What an optimal T2′ certificate looks like

Example 1: trisilane with its Si2–H8 bond stretched to 2.35 Å, in 6-31G

Trisilane (H₈Si₃, SMILES [SiH3][SiH2][SiH3], with its heavy atoms numbered from the left), with its Si2–H8 bond stretched from 1.47 to 2.35 Å. Its nuclei are fixed at these points, in Å:
Si1 −0.003 −0.402 −1.964
Si2 −0.035 0.822 0
Si3 −0.003 −0.402 1.964
H4 −1.153 −1.307 −2.054
H5 1.193 −1.245 −2.054
H6 −0.024 0.409 −3.183
H7 −1.211 1.711 0
H8 1.762 2.336 0
H9 1.193 −1.245 2.054
H10 −1.153 −1.307 2.054
H11 −0.024 0.409 3.183
We keep 20 electrons in 40 localized RHF/6-31G orbitals, and freeze 30 core electrons. Filled in Hartree–Fock: 1 = σ(Si1–Si2), 2 = σ(Si1–H4), 3 = σ(Si1–H5), 4 = σ(Si1–H6), 5 = σ(Si2–Si3), 6 = σ(Si2–H7), 7 = σ(Si2–H8), 8 = σ(Si3–H9), 9 = σ(Si3–H10), 10 = σ(Si3–H11). Empty: 11 = σ*(Si1–Si2), 12 = σ*(Si1–H4), 13 = σ*(Si1–H5), 14 = σ*(Si1–H6), 15 = σ*(Si2–Si3), 16 = σ*(Si2–H7), 17 = σ*(Si2–H8), 18 = σ*(Si3–H9), 19 = σ*(Si3–H10), 20 = σ*(Si3–H11). Outer (empty, and beyond the valence shells): 21–24 = s, px, py, pz on Si1; 25–28 = s, px, py, pz on Si2; 29–32 = s, px, py, pz on Si3; 33 = s on H4; 34 = s on H5; 35 = s on H6; 36 = s on H7; 37 = s on H8; 38 = s on H9; 39 = s on H10; 40 = s on H11.

H is the Hamiltonian in these orbitals, defined by its integrals rounded to doubles, and E₀ is its lowest singlet energy, in this finite basis and not the continuum. Energies are in millihartree, measured from the Hartree–Fock energy, rounded to −871.16594 hartree. Hartree–Fock means the solution that our iterations reach, which need not be the lowest. Bounds are proved, rounding errors included, and other numbers are only computed. The bounds are rounded outwards, and the windows between them come from the printed numbers. A solve can stop short of its optimum, usually by under 0.1 millihartree, so two solves of the same program can differ slightly.

A lower bound L comes from a semidefinite program that writes H − L as a sum of squares, plus terms that vanish at this electron number and spin. The P, Q and G conditions supply the squares O†O in which O is a sum of terms a_p a_q (P), of terms a†_p a†_q (Q), or of terms a†_p a_q and a constant (G). The T2′ condition supplies (C + u)†(C + u) + (C + v)(C + v)†, whose three-body parts cancel. Here C is a sum of cubic terms a†_p a_q a_r, and u and v are sums of single annihilators. We use the doublet part of T2′, in which C has spin ½ and is a sum of terms E_pq a_r, where E_pq = a†_p↑ a_q↑ + a†_p↓ a_q↓. The dual program minimizes the energy over one- and two-electron density matrices that give the vanishing terms a zero mean and no allowed square a negative one. No real state need have these relaxed density matrices. A square's mean is a quadratic form in its coefficients, so each condition says that this form's matrix has no negative eigenvalue. To write it, we normal-order the terms with respect to Hartree–Fock, and count distinct products of spin-orbital operators as orthonormal.

An upper bound comes from a trial state, for which we try two or more choices of orbitals and starting point, suggested by a rough solve with T2′, and keep the most promising. Apart from the bound, we compute the state's second-order perturbation correction, from a random sample of its terms if there are too many to sum. After the rough solve, each solve starts near the trial state's density matrices or from an earlier solution, so a relaxed value that hardly affects the lower bound can stay too close to the trial state's.

A selected-CI trial state of about 1.5 million determinants in localized orbitals gives E₀ ≤ −240.6, and second-order perturbation theory would lower its energy by 4.2. P, Q and G give E₀ ≥ −331.3, so the window between the bounds is 90.7 wide. Adding T2′ gives E₀ ≥ −248.5, a window of 7.9.

Where the energy is. The pair energy of two occupied orbitals is the mean of the terms of H that move an electron from each into the empty orbitals.
pair (a selection) | in the trial state | relaxed, with P, Q and G | relaxed, with T2′ too
1,1: σ(Si1–Si2), σ(Si1–Si2) | −9.5 | −15.5 | −9.9
1,2: σ(Si1–Si2), σ(Si1–H4) | −2.9 | −5.3 | −3.2
1,3: σ(Si1–Si2), σ(Si1–H5) | −2.9 | −5.3 | −3.2
1,5: σ(Si1–Si2), σ(Si2–Si3) | −3.6 | −6.5 | −4.0
1,6: σ(Si1–Si2), σ(Si2–H7) | −3.1 | −5.7 | −3.4
1,7: σ(Si1–Si2), σ(Si2–H8) | −3.4 | −5.9 | −3.7
2,2: σ(Si1–H4), σ(Si1–H4) | −16.5 | −20.7 | −16.9
6,6: σ(Si2–H7), σ(Si2–H7) | −16.7 | −21.5 | −17.1
7,7: σ(Si2–H8), σ(Si2–H8) | −33.9 | −36.3 | −34.3
10,10: σ(Si3–H11), σ(Si3–H11) | −16.7 | −20.8 | −17.1

Where the slack is. The certificate isn't unique, since a conserved quantity such as N̂ times an annihilator can be moved between C and u and v. We move all of those out of C, which makes its coefficients traceless. A block's weight is the sum of its squared coefficients, its rank counts its orthogonal squares that weigh over 1 millihartree, and its slack is the mean of its squares in the trial state. The slacks add up to the window, apart from rounding. A spin multiplet of squares counts once in the rank, and in full in the weight. With T2′, the ranks can depend on how many squares our solver starts with, and need not be what the optimum requires. With P, Q and G alone:
block | rank | weight | slack
singlet P | 428 | 22000 | 10.13
triplet P | 322 | 31000 | 9.20
singlet Q | 25 | 2000 | 7.34
triplet Q | 0 | under 1 | 0.00
singlet G | 282 | 26000 | 47.97
triplet G | 159 | 19000 | 15.93
With T2′:
block | rank | weight | slack
singlet P | 172 | 9300 | 0.19
triplet P | 132 | 6100 | 0.01
singlet Q | 8 | 330 | 0.09
triplet Q | 0 | under 1 | 0.00
singlet G | 23 | 1600 | 0.68
triplet G | 19 | 400 | 0.01
T2′ | 43 | 43000 | 6.77

Dressed annihilators. The Hartree–Fock state is annihilated by a_s if s is empty and by a†_s if s is filled. So call a_s the leading term of s, in u if s is empty and in v if it is filled. Let Z be the Gram matrix of the T2′ squares' coefficients, shared equally between the two spins, and let W be its block on the leading terms. Column s of Z W⁻¹ defines a square τ_s with the coefficient 1 on the leading term of s and 0 on the other leading terms. With no repulsion, W could be f − μ on the empty orbitals and μ − f on the filled ones, for the Fock matrix f and a Fermi level μ. The table compares them, for the valence orbitals and one outer orbital of each type. It then gives, in thousandths, the trial state's mean of the leading term's square alone (n_s or 1 − n_s, for one spin), its mean of τ_s, and the mean of τ_s at the relaxed density matrices of P, Q and G, where a negative value is a violation. We start the solver with each W_ss near |f_ss − μ|. We stop it once the bound has settled, so a W_ss that hardly affects the bound can still be well off its optimal value.
orbital (a selection) | f_ss | W_ss | leading term alone | τ_s | τ_s, relaxed
1 σ(Si1–Si2) | −553 | 260 | 16.7 | 0.98 | −15.2
2 σ(Si1–H4) | −562 | 279 | 15.5 | 0.56 | −8.3
3 σ(Si1–H5) | −557 | 276 | 15.3 | 0.52 | −8.0
4 σ(Si1–H6) | −559 | 280 | 15.4 | 0.53 | −8.1
5 σ(Si2–Si3) | −553 | 260 | 16.7 | 0.98 | −15.2
6 σ(Si2–H7) | −568 | 279 | 16.5 | 0.64 | −10.2
7 σ(Si2–H8) | −373 | 124 | 77.9 | 1.43 | −6.2
8 σ(Si3–H9) | −557 | 276 | 15.3 | 0.52 | −8.0
9 σ(Si3–H10) | −562 | 279 | 15.5 | 0.56 | −8.3
10 σ(Si3–H11) | −559 | 280 | 15.4 | 0.53 | −8.1
11 σ*(Si1–Si2) | 231 | 213 | 13.4 | 0.72 | −12.2
12 σ*(Si1–H4) | 407 | 367 | 13.2 | 0.38 | −6.3
13 σ*(Si1–H5) | 409 | 370 | 12.7 | 0.35 | −5.8
14 σ*(Si1–H6) | 413 | 372 | 12.8 | 0.37 | −6.0
15 σ*(Si2–Si3) | 231 | 213 | 13.4 | 0.72 | −12.2
16 σ*(Si2–H7) | 409 | 364 | 14.0 | 0.43 | −8.3
17 σ*(Si2–H8) | 126 | 110 | 73.1 | 1.21 | −12.1
18 σ*(Si3–H9) | 409 | 370 | 12.7 | 0.35 | −5.8
19 σ*(Si3–H10) | 407 | 367 | 13.2 | 0.38 | −6.3
20 σ*(Si3–H11) | 413 | 373 | 12.8 | 0.37 | −6.0
21 outer s(Si1) | 448 | 435 | 0.9 | 0.11 | −0.3
22 outer px(Si1) | 346 | 349 | 1.8 | 0.14 | −0.3
33 outer s(H4) | 1058 | 940 | 1.2 | 0.07 | 0.0

Off the diagonal:
orbitals (a selection) | f_st | W_st
1,5 (occupied) | −84 | 70
1,6 (occupied) | −78 | 67
5,8 (occupied) | −68 | 58
2,4 (occupied) | −68 | 60
14,35 (empty) | 345 | 280
13,34 (empty) | 344 | 281
12,33 (empty) | 342 | 277
17,37 (empty) | 198 | 137

Double excitations. If the state has the amplitude t on the excitation i↑ j↓ → a↑ b↓, then to first order τ_a needs the term −t E_bj a_i and τ_i the term t E_jb a_a, in order to vanish on it. First-order perturbation theory with the diagonal of f gives t = −(ai|bj)/Δ, where Δ = f_aa + f_bb − f_ii − f_jj. The trial state's counterpart is ⟨a†_a↑ a†_b↓ a_j↓ a_i↑⟩.
i,j → a,b (a selection) | (ai|bj) | Δ | first-order t | trial state | coefficient in τ_a | in τ_i
1,1 → 16,16: σ(Si1–Si2), σ(Si1–Si2) → σ*(Si2–H7), σ*(Si2–H7) | 18 | 1924 | −0.009 | −0.011 | 0.012 | −0.012
1,5 → 11,15: σ(Si1–Si2), σ(Si2–Si3) → σ*(Si1–Si2), σ*(Si2–Si3) | −20 | 1568 | 0.013 | 0.014 | −0.015 | 0.012
1,7 → 11,17: σ(Si1–Si2), σ(Si2–H8) → σ*(Si1–Si2), σ*(Si2–H8) | −20 | 1283 | 0.016 | 0.017 | −0.016 | 0.012
2,2 → 12,12: σ(Si1–H4), σ(Si1–H4) → σ*(Si1–H4), σ*(Si1–H4) | 124 | 1938 | −0.064 | −0.093 | 0.084 | −0.074
3,2 → 12,13: σ(Si1–H5), σ(Si1–H4) → σ*(Si1–H4), σ*(Si1–H5) | 9 | 1935 | −0.005 | −0.011 | 0.009 | −0.009
3,3 → 13,13: σ(Si1–H5), σ(Si1–H5) → σ*(Si1–H5), σ*(Si1–H5) | 125 | 1932 | −0.065 | −0.094 | 0.085 | −0.076
3,3 → 34,34: σ(Si1–H5), σ(Si1–H5) → outer s(H5), outer s(H5) | 74 | 3238 | −0.023 | −0.024 | 0.022 | −0.010
5,5 → 11,11: σ(Si2–Si3), σ(Si2–Si3) → σ*(Si1–Si2), σ*(Si1–Si2) | 15 | 1568 | −0.010 | −0.010 | 0.012 | −0.012
5,5 → 15,15: σ(Si2–Si3), σ(Si2–Si3) → σ*(Si2–Si3), σ*(Si2–Si3) | 78 | 1568 | −0.050 | −0.072 | 0.070 | −0.063
5,5 → 17,17: σ(Si2–Si3), σ(Si2–Si3) → σ*(Si2–H8), σ*(Si2–H8) | 18 | 1358 | −0.013 | −0.011 | 0.015 | −0.017
6,6 → 16,16: σ(Si2–H7), σ(Si2–H7) → σ*(Si2–H7), σ*(Si2–H7) | 126 | 1954 | −0.064 | −0.095 | 0.085 | −0.074
6,6 → 36,36: σ(Si2–H7), σ(Si2–H7) → outer s(H7), outer s(H7) | 72 | 3252 | −0.022 | −0.023 | 0.020 | −0.010
6,7 → 16,17: σ(Si2–H7), σ(Si2–H8) → σ*(Si2–H7), σ*(Si2–H8) | 14 | 1476 | −0.009 | −0.012 | 0.009 | −0.005
7,1 → 11,17: σ(Si2–H8), σ(Si1–Si2) → σ*(Si1–Si2), σ*(Si2–H8) | −7 | 1283 | 0.005 | 0.014 | −0.009 | 0.014
7,6 → 16,17: σ(Si2–H8), σ(Si2–H7) → σ*(Si2–H7), σ*(Si2–H8) | 8 | 1476 | −0.005 | −0.015 | 0.009 | −0.016
7,7 → 11,17: σ(Si2–H8), σ(Si2–H8) → σ*(Si1–Si2), σ*(Si2–H8) | −10 | 1103 | 0.009 | 0.023 | −0.022 | 0.028
7,7 → 12,17: σ(Si2–H8), σ(Si2–H8) → σ*(Si1–H4), σ*(Si2–H8) | −7 | 1279 | 0.005 | 0.021 | −0.020 | 0.028
7,7 → 17,17: σ(Si2–H8), σ(Si2–H8) → σ*(Si2–H8), σ*(Si2–H8) | 126 | 998 | −0.126 | −0.238 | 0.233 | −0.232
7,7 → 37,37: σ(Si2–H8), σ(Si2–H8) → outer s(H8), outer s(H8) | 66 | 2924 | −0.023 | −0.014 | 0.016 | −0.008
10,8 → 18,20: σ(Si3–H11), σ(Si3–H9) → σ*(Si3–H9), σ*(Si3–H11) | 10 | 1938 | −0.005 | −0.011 | 0.010 | −0.009
10,9 → 19,20: σ(Si3–H11), σ(Si3–H10) → σ*(Si3–H10), σ*(Si3–H11) | 9 | 1941 | −0.005 | −0.010 | 0.009 | −0.009
10,10 → 20,20: σ(Si3–H11), σ(Si3–H11) → σ*(Si3–H11), σ*(Si3–H11) | 126 | 1944 | −0.065 | −0.095 | 0.085 | −0.076
10,10 → 40,40: σ(Si3–H11), σ(Si3–H11) → outer s(H11), outer s(H11) | 74 | 3246 | −0.023 | −0.024 | 0.022 | −0.010

Other terms. These are the largest coefficients of E_pq a_r in some of the τ_s. Before each we give the integral (sr|pq), to which its product with a†_s contributes.

τ_3, led by σ(Si1–H5):
p,q,r | (sr|pq) | coefficient
34,34,3: outer s(H5), outer s(H5), σ(Si1–H5) | 485 | −0.36
13,13,3: σ*(Si1–H5), σ*(Si1–H5), σ(Si1–H5) | 495 | −0.21
34,34,13: outer s(H5), outer s(H5), σ*(Si1–H5) | −148 | 0.21
3,3,3: σ(Si1–H5), σ(Si1–H5), σ(Si1–H5) | 562 | −0.17
34,13,13: outer s(H5), σ*(Si1–H5), σ*(Si1–H5) | −72 | 0.16
34,13,34: outer s(H5), σ*(Si1–H5), outer s(H5) | −76 | 0.16
13,34,3: σ*(Si1–H5), outer s(H5), σ(Si1–H5) | 122 | −0.15
34,3,34: outer s(H5), σ(Si1–H5), outer s(H5) | 74 | −0.14

τ_5, led by σ(Si2–Si3):
p,q,r | (sr|pq) | coefficient
15,15,5: σ*(Si2–Si3), σ*(Si2–Si3), σ(Si2–Si3) | 379 | −0.12
5,5,5: σ(Si2–Si3), σ(Si2–Si3), σ(Si2–Si3) | 468 | −0.11
20,20,15: σ*(Si3–H11), σ*(Si3–H11), σ*(Si2–Si3) | −59 | 0.10
32,32,15: outer pz(Si3), outer pz(Si3), σ*(Si2–Si3) | −40 | 0.10
18,18,15: σ*(Si3–H9), σ*(Si3–H9), σ*(Si2–Si3) | −59 | 0.10
19,19,15: σ*(Si3–H10), σ*(Si3–H10), σ*(Si2–Si3) | −59 | 0.10
9,9,15: σ(Si3–H10), σ(Si3–H10), σ*(Si2–Si3) | −58 | 0.09
10,10,15: σ(Si3–H11), σ(Si3–H11), σ*(Si2–Si3) | −58 | 0.09

τ_6, led by σ(Si2–H7):
p,q,r | (sr|pq) | coefficient
36,36,6: outer s(H7), outer s(H7), σ(Si2–H7) | 480 | −0.33
36,36,16: outer s(H7), outer s(H7), σ*(Si2–H7) | −147 | 0.22
36,16,16: outer s(H7), σ*(Si2–H7), σ*(Si2–H7) | −73 | 0.21
16,16,6: σ*(Si2–H7), σ*(Si2–H7), σ(Si2–H7) | 499 | −0.20
36,16,36: outer s(H7), σ*(Si2–H7), outer s(H7) | −75 | 0.18
16,36,6: σ*(Si2–H7), outer s(H7), σ(Si2–H7) | 121 | −0.15
6,6,6: σ(Si2–H7), σ(Si2–H7), σ(Si2–H7) | 557 | −0.14
36,6,36: outer s(H7), σ(Si2–H7), outer s(H7) | 72 | −0.13

τ_17, led by σ*(Si2–H8):
p,q,r | (sr|pq) | coefficient
37,37,7: outer s(H8), outer s(H8), σ(Si2–H8) | −174 | −0.33
17,7,7: σ*(Si2–H8), σ(Si2–H8), σ(Si2–H8) | 126 | 0.23
37,37,17: outer s(H8), outer s(H8), σ*(Si2–H8) | 411 | 0.23
7,7,17: σ(Si2–H8), σ(Si2–H8), σ*(Si2–H8) | 391 | 0.23
17,17,17: σ*(Si2–H8), σ*(Si2–H8), σ*(Si2–H8) | 404 | 0.21
37,17,17: outer s(H8), σ*(Si2–H8), σ*(Si2–H8) | 86 | 0.21
37,7,37: outer s(H8), σ(Si2–H8), outer s(H8) | −73 | −0.20
39,39,9: outer s(H10), outer s(H10), σ(Si3–H10) | 19 | 0.19

How the squares rebuild H. The term a†_s↑ a†_p↓ a_q↓ a_r↑ has the coefficient (sr|pq) in H. The T2′ squares supply it through products of a cubic term with a single operator from u or v, which can carry any of the four indices, and through products of two cubic terms. Up to rounding, the parts in each row add up to the integral.
integral (a selection) | value | single s | single r | single p | single q | two cubic terms | P | Q and G
(1,5|1,5) | 11 | −1 | −1 | −1 | −1 | −3 | 0 | 16
(1,6|1,16) | 11 | 4 | −1 | 4 | 3 | 1 | 0 | −1
(3,4|13,4) | 10 | 0 | 3 | 3 | 3 | 1 | 0 | −1
(6,16|6,16) | 126 | 20 | 33 | 20 | 33 | −6 | 12 | 13
(7,17|37,17) | −80 | −22 | −8 | −16 | −4 | −11 | −18 | −1
(8,38|18,38) | −76 | −11 | −31 | −1 | −24 | 2 | −10 | −1
(10,20|10,20) | 126 | 21 | 34 | 21 | 34 | −6 | 10 | 11
(16,36|16,36) | 94 | −1 | −3 | −1 | −3 | 6 | 95 | 0
(17,37|17,37) | 99 | 1 | 39 | 1 | 39 | 3 | 14 | 0

Example 2: trisilane, in STO-3G

The definitions and methods carry over from above, with every symbol now referring to this example.

Trisilane (H₈Si₃, SMILES [SiH3][SiH2][SiH3], with its heavy atoms numbered from the left). Its nuclei are fixed at these points, in Å:
Si1 1.964 0 −0.391
Si2 0 0 0.833
Si3 −1.964 0 −0.391
H4 2.054 −1.173 −1.265
H5 2.054 1.173 −1.265
H6 3.183 0 0.421
H7 0 −1.152 1.753
H8 0 1.152 1.753
H9 −2.054 1.173 −1.265
H10 −2.054 −1.173 −1.265
H11 −3.183 0 0.421
We keep 20 electrons in 20 localized RHF/STO-3G orbitals, and freeze 30 core electrons. Filled in Hartree–Fock: 1 = σ(Si1–Si2), 2 = σ(Si1–H4), 3 = σ(Si1–H5), 4 = σ(Si1–H6), 5 = σ(Si2–Si3), 6 = σ(Si2–H7), 7 = σ(Si2–H8), 8 = σ(Si3–H9), 9 = σ(Si3–H10), 10 = σ(Si3–H11). Empty: 11 = σ*(Si1–Si2), 12 = σ*(Si1–H4), 13 = σ*(Si1–H5), 14 = σ*(Si1–H6), 15 = σ*(Si2–Si3), 16 = σ*(Si2–H7), 17 = σ*(Si2–H8), 18 = σ*(Si3–H9), 19 = σ*(Si3–H10), 20 = σ*(Si3–H11).

Energies are in millihartree, measured from the Hartree–Fock energy, rounded to −861.48846 hartree.

A selected-CI trial state of about 1.9 million determinants in localized orbitals gives E₀ ≤ −174.0, and second-order perturbation theory would lower its energy by 0.09. P, Q and G give E₀ ≥ −241.3, so the window between the bounds is 67.3 wide. Adding T2′ gives E₀ ≥ −175.2, a window of 1.2.

Where the energy is.
pair (a selection) | in the trial state | relaxed, with P, Q and G | relaxed, with T2′ too
1,4: σ(Si1–Si2), σ(Si1–H6) | −1.4 | −3.4 | −1.5
1,5: σ(Si1–Si2), σ(Si2–Si3) | −2.2 | −4.8 | −2.2
4,4: σ(Si1–H6), σ(Si1–H6) | −15.3 | −18.4 | −15.4
5,5: σ(Si2–Si3), σ(Si2–Si3) | −10.4 | −14.5 | −10.5
5,8: σ(Si2–Si3), σ(Si3–H9) | −1.5 | −3.4 | −1.5
6,6: σ(Si2–H7), σ(Si2–H7) | −15.5 | −18.6 | −15.5

Where the slack is. With P, Q and G alone:
block | rank | weight | slack
singlet P | 39 | 1800 | 6.11
triplet P | 11 | 2100 | 3.42
singlet Q | 41 | 2500 | 7.56
triplet Q | 7 | 450 | 0.93
singlet G | 87 | 15000 | 36.29
triplet G | 53 | 7100 | 12.89
With T2′:
block | rank | weight | slack
singlet P | 12 | 790 | 0.04
triplet P | 0 | under 1 | 0.00
singlet Q | 10 | 2100 | 0.07
triplet Q | 0 | under 1 | 0.00
singlet G | 10 | 890 | 0.10
triplet G | 3 | 31 | 0.00
T2′ | 20 | 17000 | 0.89

Dressed annihilators.
orbital | f_ss | W_ss | leading term alone | τ_s | τ_s, relaxed
1 σ(Si1–Si2) | −457 | 231 | 13.3 | 0.17 | −10.6
2 σ(Si1–H4) | −483 | 271 | 13.3 | 0.06 | −4.2
3 σ(Si1–H5) | −483 | 271 | 13.3 | 0.06 | −4.2
4 σ(Si1–H6) | −486 | 277 | 13.4 | 0.06 | −4.3
5 σ(Si2–Si3) | −457 | 231 | 13.3 | 0.17 | −10.6
6 σ(Si2–H7) | −478 | 259 | 14.0 | 0.07 | −5.0
7 σ(Si2–H8) | −478 | 259 | 14.0 | 0.07 | −5.0
8 σ(Si3–H9) | −483 | 271 | 13.3 | 0.06 | −4.2
9 σ(Si3–H10) | −483 | 271 | 13.3 | 0.06 | −4.2
10 σ(Si3–H11) | −486 | 276 | 13.4 | 0.06 | −4.3
11 σ*(Si1–Si2) | 426 | 318 | 13.4 | 0.12 | −9.6
12 σ*(Si1–H4) | 563 | 468 | 13.3 | 0.05 | −5.0
13 σ*(Si1–H5) | 563 | 468 | 13.3 | 0.05 | −5.0
14 σ*(Si1–H6) | 563 | 469 | 13.3 | 0.06 | −5.1
15 σ*(Si2–Si3) | 426 | 318 | 13.4 | 0.12 | −9.6
16 σ*(Si2–H7) | 560 | 458 | 14.0 | 0.07 | −5.7
17 σ*(Si2–H8) | 560 | 458 | 14.0 | 0.07 | −5.7
18 σ*(Si3–H9) | 563 | 468 | 13.3 | 0.05 | −5.0
19 σ*(Si3–H10) | 563 | 468 | 13.3 | 0.05 | −5.0
20 σ*(Si3–H11) | 563 | 469 | 13.3 | 0.06 | −5.1

Off the diagonal:
orbitals (a selection) | f_st | W_st
1,5 (occupied) | −76 | 67
1,2 (occupied) | −74 | 66
1,4 (occupied) | −71 | 64
5,7 (occupied) | −71 | 63
12,17 (empty) | 47 | 40
11,15 (empty) | 45 | 39
14,15 (empty) | 40 | 34
11,14 (empty) | −28 | −22

Double excitations.
i,j → a,b (a selection) | (ai|bj) | Δ | first-order t | trial state | coefficient in τ_a | in τ_i
1,1 → 17,17: σ(Si1–Si2), σ(Si1–Si2) → σ*(Si2–H8), σ*(Si2–H8) | 18 | 2034 | −0.009 | −0.009 | 0.009 | −0.009
1,5 → 11,15: σ(Si1–Si2), σ(Si2–Si3) → σ*(Si1–Si2), σ*(Si2–Si3) | −25 | 1766 | 0.014 | 0.017 | −0.016 | 0.016
1,7 → 11,17: σ(Si1–Si2), σ(Si2–H8) → σ*(Si1–Si2), σ*(Si2–H8) | −21 | 1921 | 0.011 | 0.013 | −0.012 | 0.012
1,7 → 17,17: σ(Si1–Si2), σ(Si2–H8) → σ*(Si2–H8), σ*(Si2–H8) | −7 | 2055 | 0.003 | 0.009 | −0.010 | 0.007
2,2 → 11,12: σ(Si1–H4), σ(Si1–H4) → σ*(Si1–Si2), σ*(Si1–H4) | 14 | 1955 | −0.007 | −0.012 | 0.010 | −0.012
4,1 → 11,14: σ(Si1–H6), σ(Si1–Si2) → σ*(Si1–Si2), σ*(Si1–H6) | 8 | 1932 | −0.004 | −0.009 | 0.006 | −0.008
5,5 → 11,11: σ(Si2–Si3), σ(Si2–Si3) → σ*(Si1–Si2), σ*(Si1–Si2) | 15 | 1766 | −0.008 | −0.009 | 0.009 | −0.009
5,5 → 15,15: σ(Si2–Si3), σ(Si2–Si3) → σ*(Si2–Si3), σ*(Si2–Si3) | 99 | 1766 | −0.056 | −0.088 | 0.077 | −0.076
5,5 → 18,18: σ(Si2–Si3), σ(Si2–Si3) → σ*(Si3–H9), σ*(Si3–H9) | 18 | 2040 | −0.009 | −0.009 | 0.009 | −0.008
5,5 → 20,20: σ(Si2–Si3), σ(Si2–Si3) → σ*(Si3–H11), σ*(Si3–H11) | 18 | 2040 | −0.009 | −0.009 | 0.009 | −0.008
5,8 → 15,18: σ(Si2–Si3), σ(Si3–H9) → σ*(Si2–Si3), σ*(Si3–H9) | −20 | 1929 | 0.010 | 0.013 | −0.012 | 0.012
5,8 → 18,18: σ(Si2–Si3), σ(Si3–H9) → σ*(Si3–H9), σ*(Si3–H9) | −7 | 2066 | 0.003 | 0.009 | −0.010 | 0.005
5,10 → 15,20: σ(Si2–Si3), σ(Si3–H11) → σ*(Si2–Si3), σ*(Si3–H11) | −20 | 1932 | 0.010 | 0.013 | −0.012 | 0.012
6,7 → 16,17: σ(Si2–H7), σ(Si2–H8) → σ*(Si2–H7), σ*(Si2–H8) | 17 | 2076 | −0.008 | −0.011 | 0.008 | −0.008
6,7 → 17,17: σ(Si2–H7), σ(Si2–H8) → σ*(Si2–H8), σ*(Si2–H8) | −7 | 2076 | 0.003 | 0.009 | −0.010 | 0.009
7,5 → 15,17: σ(Si2–H8), σ(Si2–Si3) → σ*(Si2–Si3), σ*(Si2–H8) | 9 | 1921 | −0.005 | −0.010 | 0.008 | −0.008
7,6 → 16,17: σ(Si2–H8), σ(Si2–H7) → σ*(Si2–H7), σ*(Si2–H8) | 10 | 2076 | −0.005 | −0.011 | 0.008 | −0.009
7,7 → 17,17: σ(Si2–H8), σ(Si2–H8) → σ*(Si2–H8), σ*(Si2–H8) | 139 | 2076 | −0.067 | −0.104 | 0.086 | −0.081
8,9 → 18,19: σ(Si3–H9), σ(Si3–H10) → σ*(Si3–H9), σ*(Si3–H10) | 16 | 2092 | −0.008 | −0.010 | 0.007 | −0.008
9,8 → 18,19: σ(Si3–H10), σ(Si3–H9) → σ*(Si3–H9), σ*(Si3–H10) | 9 | 2092 | −0.004 | −0.010 | 0.007 | −0.008
9,10 → 19,20: σ(Si3–H10), σ(Si3–H11) → σ*(Si3–H10), σ*(Si3–H11) | 16 | 2095 | −0.008 | −0.010 | 0.007 | −0.008
10,10 → 15,20: σ(Si3–H11), σ(Si3–H11) → σ*(Si2–Si3), σ*(Si3–H11) | −14 | 1961 | 0.007 | 0.012 | −0.010 | 0.013
10,10 → 20,20: σ(Si3–H11), σ(Si3–H11) → σ*(Si3–H11), σ*(Si3–H11) | 139 | 2098 | −0.066 | −0.103 | 0.084 | −0.079

Other terms.

τ_11, led by σ*(Si1–Si2):
p,q,r | (sr|pq) | coefficient
14,14,1: σ*(Si1–H6), σ*(Si1–H6), σ(Si1–Si2) | 74 | 0.12
13,13,1: σ*(Si1–H5), σ*(Si1–H5), σ(Si1–Si2) | 74 | 0.12
12,12,1: σ*(Si1–H4), σ*(Si1–H4), σ(Si1–Si2) | 74 | 0.12
4,4,1: σ(Si1–H6), σ(Si1–H6), σ(Si1–Si2) | 64 | 0.10
3,3,1: σ(Si1–H5), σ(Si1–H5), σ(Si1–Si2) | 64 | 0.10
2,2,1: σ(Si1–H4), σ(Si1–H4), σ(Si1–Si2) | 64 | 0.10
16,16,1: σ*(Si2–H7), σ*(Si2–H7), σ(Si1–Si2) | −74 | −0.09
17,17,1: σ*(Si2–H8), σ*(Si2–H8), σ(Si1–Si2) | −74 | −0.09

τ_17, led by σ*(Si2–H8):
p,q,r | (sr|pq) | coefficient
7,7,17: σ(Si2–H8), σ(Si2–H8), σ*(Si2–H8) | 533 | 0.14
17,7,7: σ*(Si2–H8), σ(Si2–H8), σ(Si2–H8) | 139 | 0.09
7,7,7: σ(Si2–H8), σ(Si2–H8), σ(Si2–H8) | −90 | −0.08
17,7,17: σ*(Si2–H8), σ(Si2–H8), σ*(Si2–H8) | −57 | −0.07
7,17,7: σ(Si2–H8), σ*(Si2–H8), σ(Si2–H8) | 139 | 0.06
17,17,7: σ*(Si2–H8), σ*(Si2–H8), σ(Si2–H8) | −57 | −0.05
17,17,17: σ*(Si2–H8), σ*(Si2–H8), σ*(Si2–H8) | 515 | 0.05
7,7,5: σ(Si2–H8), σ(Si2–H8), σ(Si2–Si3) | 31 | 0.04

How the squares rebuild H.
integral (a selection) | value | single s | single r | single p | single q | two cubic terms | P | Q and G
(1,5|1,5) | 11 | −3 | −3 | −3 | −3 | −5 | 0 | 29
(1,5|15,5) | 12 | 0 | 4 | 4 | 2 | −1 | 0 | 2
(1,16|11,16) | −17 | −3 | −7 | 0 | −5 | −1 | −2 | 0
(5,6|5,16) | 11 | 3 | −1 | 3 | 4 | 1 | 0 | 0
(5,6|15,16) | 10 | 5 | 1 | 3 | 1 | −1 | 0 | 0
(5,15|5,15) | 99 | 15 | 24 | 15 | 24 | −10 | 7 | 24
(5,18|15,18) | −18 | −3 | −7 | 0 | −5 | 0 | −3 | 0
(7,17|7,17) | 139 | 20 | 39 | 20 | 39 | −21 | 8 | 34
(12,14|12,14) | 24 | −5 | −5 | −5 | −5 | −2 | 47 | 1
(16,17|16,17) | 24 | −5 | −5 | −5 | −5 | −1 | 44 | 1